Two spinless fermions in a harmonic trap with a barrier, in one dimension

Two spinless fermions (ħ = m = 1) move in the continuum on the whole line, in the potential v(x) = 0.25x² + 2 exp(−(x − 0.5)²). They have the Gaussian repulsion w(r) = 0.5 exp(−r²). E is the lowest level, and E′ the second level.

Bounds, including those on orbital energies and Onsager's cost, are rounded outwards (lower ones down, upper ones up). Gaps come from the printed numbers.

Cutting the line at ±6 with Neumann conditions can only lower E, and v ≥ 9.000 outside. With one or two particles out there, their repulsion dropped and the rest bounded as below, the energy is at least 1.061 + 9.000 = 10.061 or 2 × 9.000 = 18.000. So a lower bound for |x| < 6 holds on the whole line, up to 10.061.

Inside the cuts, orbitals 1 to 4 have energies of at least 1.0612, 1.7748, 2.2114, 2.9306. Dropping w gives E ≥ 1.0612 + 1.7748 = 2.8360.

Onsager: w is positive definite, so the two particles with countercharges 0.8 and 0.6 at −1.25 and 1.75 have energy ≥ 0, self-terms included. In place of their repulsion, v gains 0.8w(|x + 1.25|) + 0.6w(|x − 1.75|), at a cost of ½(2 + 0.8² + 0.6²)w(0) + 0.48w(3) ≤ 0.751. The new levels inside the cuts give E ≥ 1.346 + 1.985 − 0.751 = 2.580, worse than dropping w.

A preliminary trial state gives E ≤ 2.86. Bazley's inequality w ≥ P[P(w + c)⁻¹P]⁻¹P − c holds for any projection P and shift c > 0. If P keeps the orbital products with energy under the cutoff 2.86 + c, all others stay at or above 2.86, and a finite matrix gives the bound. For the orbitals (1,2) alone, ⟨w⟩ ≈ 0.042 − 0.020 ≈ 0.022 would become 1/0.9816 − 1 ≈ 0.019 at c = 1. The cutoff 3.86 keeps (1,2) and (1,3), where 1/(w + 1) ≈ [[0.982, −0.024], [−0.024, 0.930]]. From unrounded entries and orbital energies, H becomes [[2.8554, 0.0260], [0.0260, 3.3480]], which gives 2.854. The final trial state's main configurations in the first eight orbitals have these uncertified weights.
orbitals | energy | in that matrix's lowest state | in the final trial state
(1,2) | 1.0612 + 1.7748 = 2.8360 | 0.9972 | 0.9964
(1,3) | 1.0612 + 2.2114 = 3.2726 | 0.0028 | 0.0031
(2,3) | 1.7748 + 2.2114 = 3.9862 | left out | 0.0002
all others | – | under 0.0005 | 0.0003

Rayleigh–Ritz with walls at ±6 gives upper bounds, and gaps are relative to w's effect, 0.0192.
c | cutoff | Neumann states | lower | upper | gap | time
1 | 3.86 | 2 | 2.8540 | 2.8562 | 11% | 20 ms
2 | 4.86 | 6 | 2.85481 | 2.85567 | 4.5% | 20 ms
5 | 7.86 | 23 | 2.855128 | 2.855208 | 0.42% | 30 ms
10 | 12.86 | 70 | 2.8551524 | 2.8551598 | 0.039% | 30 ms
At the fixed cutoff 7.86, c = 0.25 gives 2.854175, c = 2.5 gives 2.855056, c = 5 gives 2.855128 and c = 5.5 gives only the omitted states' 7.86 − 5.5 = 2.36. Altogether 2.8551524 ≤ E ≤ 2.8551598.

The same method encloses the other states.
state | bound without w (inside the cuts) | main orbitals and weight | lower | upper | minus E
second level | 3.2726 | (1,3), 99% | 3.3545763 | 3.3545786 | [0.4994165, 0.4994262]
third level | 3.9862 | (2,3), 98% | 4.012608 | 4.012621 | [1.1574482, 1.1574686]

Other repulsions give:
w | E | E′ − E
0.05 exp(−r²) | [2.83819, 2.83820] | [0.44289, 0.44291]
0.125 exp(−r²) | [2.84129, 2.84131] | [0.45239, 0.45242]
0.25 exp(−r²) | [2.84621, 2.84622] | [0.46818, 0.46820]
0.75 exp(−r²) | [2.86312, 2.86313] | [0.52987, 0.52989]